The saturation field of the Kondo–Hubbard model on the breathing kagome lattice

Spin-½ electrons move on an infinite two-dimensional lattice with sites A, B and C in each cell. Each site i also has a localized spin ½, labelled i′. Each cell's bonds, with the far end's cell offset in brackets, are of two types:
  α (up triangles): A–B, A–C, B–C, with t = 1
  β (down triangles): B–A(1,0), C–A(0,1), B–C(1,−1), with t = 0.8
Each site has four bonds.

  H = −Σ_bonds t T_ij + Σ_sites [U d_i + J_K S_i·S_i′],

with T_ij = Σ_σ (c†_iσ c_jσ + h.c.), n_i = n_i↑ + n_i↓, d_i = n_i↑ n_i↓ and S_i the spin at i. Here U = 10 and J_K = 4. There is n = 1 electron per site. A field adds −ω times the total Sᶻ. What is the least ω = ω_c at which the state with all spins up is a ground state?

Bounds are rounded outwards (lower ones down, upper ones up), and Lanczos's values of Δ up. Percentages come from the printed bounds.

A lower bound on ω_c. The polarized state cannot hop, and is an eigenstate of H with energy 1 per site. If one flipped spin changes H by Δ, a dilute gas of them wins for ω < −Δ. Apply S⁻_A − S⁻_A′ − S⁻_B + S⁻_B′, summed over the cells R with phase exp(ik·R) at k = (0, π). Lanczos's recursion from this state has the diagonal elements −4, 8, 32972/6643, ≈5.5758, ≈7.6293 and squared couplings 4.92, 13286/1025, ≈19.576, ≈10.622. Numbers marked ≈ are rounded from exact fractions, which the later steps use. Two vectors give Δ = 2 − √(36 + 4.92) ≤ −4.3968, and further ones −4.4445, −4.4587 and −4.4606.
A larger basis has every configuration, up to translation, that H reaches in a few steps from a flip within one site. At k = (2π/3, −2π/3) the proved bounds are:
steps | configurations | ω_c is at least
1 | 18 | 4.4421
2 | 42 | 4.4597
3 | 84 | 4.4607
Going on to 888 configurations adds nothing at this precision.
The flip can also fall apart. A hole at k = (0, 0) changes H by at most −2.8000, and a distant down electron at k = (0, 0) by at most 5.4000, which together prove nothing.

An upper bound. Spread the terms of one cell of H − ωSᶻ − μ Σ n_i over equivalent places in a cluster operator h, or in several (I, II, …). The whole is then a positive sum of symmetric copies of these, so if all spins up is lowest in each, it is an exact ground state. The table has the least ω for which this was proved, with each type of term's total shared equally and with the shares optimized. In equal sharing, each of several clusters counts once for every symmetric copy that it has per cell. All sites are equivalent. Sites are named by position, so B10 is site B of cell (1,0).
row | sites | bonds | equal weights | optimized | excess over 4.4607 | seconds
(a) | A00 B00; B01 C10 | 1α; 1β | 7.047 | 6.476 | 45% | 0.1
(b) | A01 B01 C10 | 1α 1β | 6.315 | 5.667 | 27% | 0.1
(c) | A00 B00 C00 A01 | 3α 1β | 6.259 | 5.050 | 13% | 0.9

Row (a), with sites numbered from 1 as listed, has bonds α 12 in I and β 12 in II. At ω = 6.48 and μ = 1.621, take
  h on I = −3 T_12 + 5.998(S_1·S_1′ + S_2·S_2′)/2 + 16.814(d_1 + d_2)/2 − 2.491(n_1 + n_2)/2 − 10.316(Sᶻ_1 + Sᶻ_2)/2 − 9.716(Sᶻ_1′ + Sᶻ_2′)/2.
  h on II = −2.4 T_12 + 6.002(S_1·S_1′ + S_2·S_2′)/2 + 13.186(d_1 + d_2)/2 − 2.372(n_1 + n_2)/2 − 9.124(Sᶻ_1 + Sᶻ_2)/2 − 9.724(Sᶻ_1′ + Sᶻ_2′)/2.
All spins up has −11.0075 and −10.2955. With Sᶻ lower by ½, 1, 3/2, … the lowest levels exceed that by about 0.07, 0.004, 2.65, 3.10, 7.42, 9.79, 14.95, 20.03 on I; 0.32, 0.004, 2.47, 2.78, 7.42, 9.63, 14.60, 18.85 on II. So ω_c ≤ 6.48. The table's 6.476 has a separate certificate, not shown, with less rounded coefficients.

Row (b) has bonds α 12, β 23. At ω = 5.67 and μ = 4.28, take
  h = −3 T_12 − 2.4 T_23 + 3.604 S_1·S_1′ + 5.115 S_2·S_2′ + 3.281 S_3·S_3′ + 5.025 d_1 + 24.939 d_2 + 0.036 d_3 − 1.792 n_1 − 11.75 n_2 + 0.702 n_3 − 4.935 Sᶻ_1 − 7.819 Sᶻ_2 − 4.256 Sᶻ_3 − 5.11 Sᶻ_1′ − 7.249 Sᶻ_2′ − 4.651 Sᶻ_3′.
All spins up has −26.85. The levels exceed that by about 0.11, 0.004, 0.60, 1.12, 3.56, 4.15, 8.22, 11.79, 16.64, 20.16, 29.63, 34.02. So ω_c ≤ 5.67. The table's 5.667 has a separate certificate.

Row (c) has bonds α 12 13 23, β 34. At ω = 5.05 and μ = 4.13, take
  h = −0.545 T_12 − 2.455(T_13 + T_23)/2 − 2.4 T_34 + 4.882(S_1·S_1′ + S_2·S_2′)/2 + 4.677 S_3·S_3′ + 2.441 S_4·S_4′ + 3.273(d_1 + d_2)/2 + 23.292 d_3 + 3.435 d_4 − 0.117(n_1 + n_2)/2 − 10.941 n_3 − 1.332 n_4 − 5.333(Sᶻ_1 + Sᶻ_2)/2 − 6.267 Sᶻ_3 − 3.55 Sᶻ_4 − 6.163(Sᶻ_1′ + Sᶻ_2′)/2 − 5.905 Sᶻ_3′ − 3.082 Sᶻ_4′.
All spins up has −24.54. The levels exceed that by about 0.24, 0.0003, 0.11, 0.22, 0.71, 0.77, 2.52, 2.49, 5.65, 7.70, 10.75, 13.19, 16.42, 18.86, 27.87, 30.30. So ω_c ≤ 5.05.

Row (c) is best, and equal weights reach only 6.259. Result: 4.4607 ≤ ω_c ≤ 5.05. So no larger complex can lie more than 0.5893 per flip below the best of the trial states. The upper bound comes from row (c), as worked above.